Rydberg blockade on a 19-site fragment of the simple cubic lattice, at detuning Δ = 1

Among 19 atoms, the blockaded pairs are 1–3, 1–6, 2–5, 2–8, 3–4, 3–9, 4–5, 4–10, 5–11, 6–7, 6–9, 7–8, 7–10, 8–11, 9–10, 9–12, 9–15, 10–11, 10–13, 10–16, 11–14, 11–17, 12–13, 12–18, 13–14, 14–19, 15–16, 15–18, 16–17, 17–19. No such pair may be doubly excited. In units of half the Rabi frequency, H = −Σ σˣᵢ − Δk on the allowed configurations, where k counts excited atoms and Δ = 1. Bound the lowest energy E₀.

Bounds, including those on Hψ/ψ, ⟨k⟩ and the cliques' levels, are rounded outwards (lower ones down, upper ones up). Widths come from the printed bounds.

Keeping the blockade only inside the cliques {1}, {2,5}, {3,4}, {6,7}, {8,11}, {9,10}, {12,18}, {13,14}, {15,16}, {17,19} enlarges the space, which can only lower the energy. Each clique is then a superatom whose drive grows as √size, with lowest level −(1 + √(1 + 4×2))/2 = −2 and −(1 + √(1 + 4×1))/2 > −1.619, so E₀ ≥ −9×2 − 1.619 = −19.619.

Off-diagonal elements are ≤ 0, so E₀ ≥ min Hψ/ψ for any ψ > 0 (Barta). The N(k) configurations with k excitations leave at most F(k) atoms free to be excited. Take ψ = 1.03ᵏ. Then Hψ/ψ (last column) is lowest for an excited set that leaves the most free:
k | N | such a set | its free atoms | F | −k/1.03 − k − 1.03F ≥
0 | 1 | {} | {1…19} | 19 | −19.57
1 | 19 | {1} | {2,4,5,7…19} | 16 | −18.46
2 | 141 | {1,2} | {4,7,9…19} | 13 | −17.34
3 | 534 | {1,2,4} | {7,9,11…19} | 11 | −17.25
4 | 1124 | {1,2,4,7} | {9,11…19} | 10 | −18.19
5 | 1337 | {1,2,4,7,9} | {11,13,14,16,17,18,19} | 7 | −17.07
6 | 882 | {1,2,4,7,9,18} | {11,13,14,16,17,19} | 6 | −18.01
7 | 320 | {1,2,4,7,9,13,18} | {11,16,17,19} | 4 | −17.92
8 | 72 | {1,2,4,7,9,11,13,16} | {18,19} | 2 | −17.83
9 | 11 | {1,2,4,7,9,11,13,16,18} | {19} | 1 | −18.77
10 | 1 | {1,2,4,7,9,11,13,16,18,19} | {} | 0 | −19.71
So this ψ gives E₀ ≥ −19.71. From above, ψ = 2.1ᵏ weights the rows by N×4.41ᵏ, mostly k = 4 (1.1%), k = 5 (5.6%), k = 6 (16.4%), k = 7 (26.2%), k = 8 (26.0%), k = 9 (17.5%) and k = 10 (7.0%). The unrounded weights give ⟨k⟩ ≥ 7.507, so E₀ ≤ −(1 + 2/2.1)⟨k⟩ ≤ −14.65.

Now let ψ be any function of k. Barta gives E₀ ≥ −17.81 if every ratio r(k) = ψ(k+1)/ψ(k) has F(k)r(k) ≤ 17.81 − k − k/r(k−1). Rounding each down:
  r(0) = 17.81/19 → 0.937
  r(1) = (17.81 − 1 − 1/0.937)/16 → 0.983
  r(2) = (17.81 − 2 − 2/0.983)/13 → 1.059
  r(3) = (17.81 − 3 − 3/1.059)/11 → 1.088
  r(4) = (17.81 − 4 − 4/1.088)/10 → 1.013
  r(5) = (17.81 − 5 − 5/1.013)/7 → 1.124
  r(6) = (17.81 − 6 − 6/1.124)/6 → 1.078
  r(7) = (17.81 − 7 − 7/1.078)/4 → 1.079
  r(8) = (17.81 − 8 − 8/1.079)/2 → 1.197
  r(9) = (17.81 − 9 − 9/1.197)/1 → 1.291
and finally 17.81 − 10 − 10/1.291 ≈ 0.064 ≥ 0. This is a tridiagonal eigenproblem with squared off-diagonals (k+1)F(k) = 19, 32, 39, 44, 50, 42, 42, 32, 18, 10. Rayleigh's upper bound replaces F(k) by its mean (k+1)N(k+1)/N(k), giving 19, 2²×141/19 ≈ 29.7, 3²×534/141 ≈ 34.1, 4²×1124/534 ≈ 33.7, 5²×1337/1124 ≈ 29.7, 6²×882/1337 ≈ 23.7, 7²×320/882 ≈ 17.8, 8²×72/320 ≈ 14.4, 9²×11/72 ≈ 12.4, 10²×1/11 ≈ 9.09.

Or each excited atom brings its own factor:
atoms | neighbours | factor | true occupation ≈
1, 2, 18, 19 | 1: {3,6} | 1.1 | 0.71
3, 5, 6, 8, 12, 14, 15, 17 | 3: {1,4,9} | 0.89 | 0.002
4, 7, 13, 16 | 4: {3,5,10} | 1.1 | 0.71
9, 11 | 9: {3,6,10,12,15} | 1.1 | 0.70
10 | 10: {4,7,9,11,13,16} | 0.89 | <0.0001
Of the 4442 configurations, none is worse than the first of these three:
  {3,5,6,8,10,12,14,15,17} excited, none free: −9 − 9/0.89 ≥ −19.113
  {1,2,4,7,9,11,13,16,18,19} excited, none free: −10 − 10/1.1 ≥ −19.091
  none excited, all free: −10×1.1 − 9×0.89 ≥ −19.010
So E₀ ≥ −19.113, against −19.71 with one factor.

Barta's and Rayleigh's bounds, each optimized separately, with parameters counted after symmetry and widths relative to the 6.2322 that driving provably gains below −10:
  ψ(k), from the two tridiagonal eigenvalues (10 parameters): [−17.8065, −14.8286], 48%
  a factor per excited atom (5 parameters): [−19.0697, −16.2288], 46%
  × a function of k (14 parameters, 0.1 s): [−17.4753, −16.2296], 20%
  × a factor per free atom (19 parameters, 0.4 s): [−16.3573, −16.2321], 2.0%
  × second-neighbour pair factors (28 parameters, 0.4 s): [−16.2783, −16.2321], 0.74%
  eigenvector (all 4442 configurations): [−16.2323, −16.2322]

Eigenvectors also give E₀ ≥ −14.5266 at Δ = 0.75 and −18.0708 at 1.25. By concavity in Δ, the ground state's ⟨k⟩ lies between 4(16.2322 − 14.5266) = 6.8224 and 4(18.0708 − 16.2322) = 7.3544.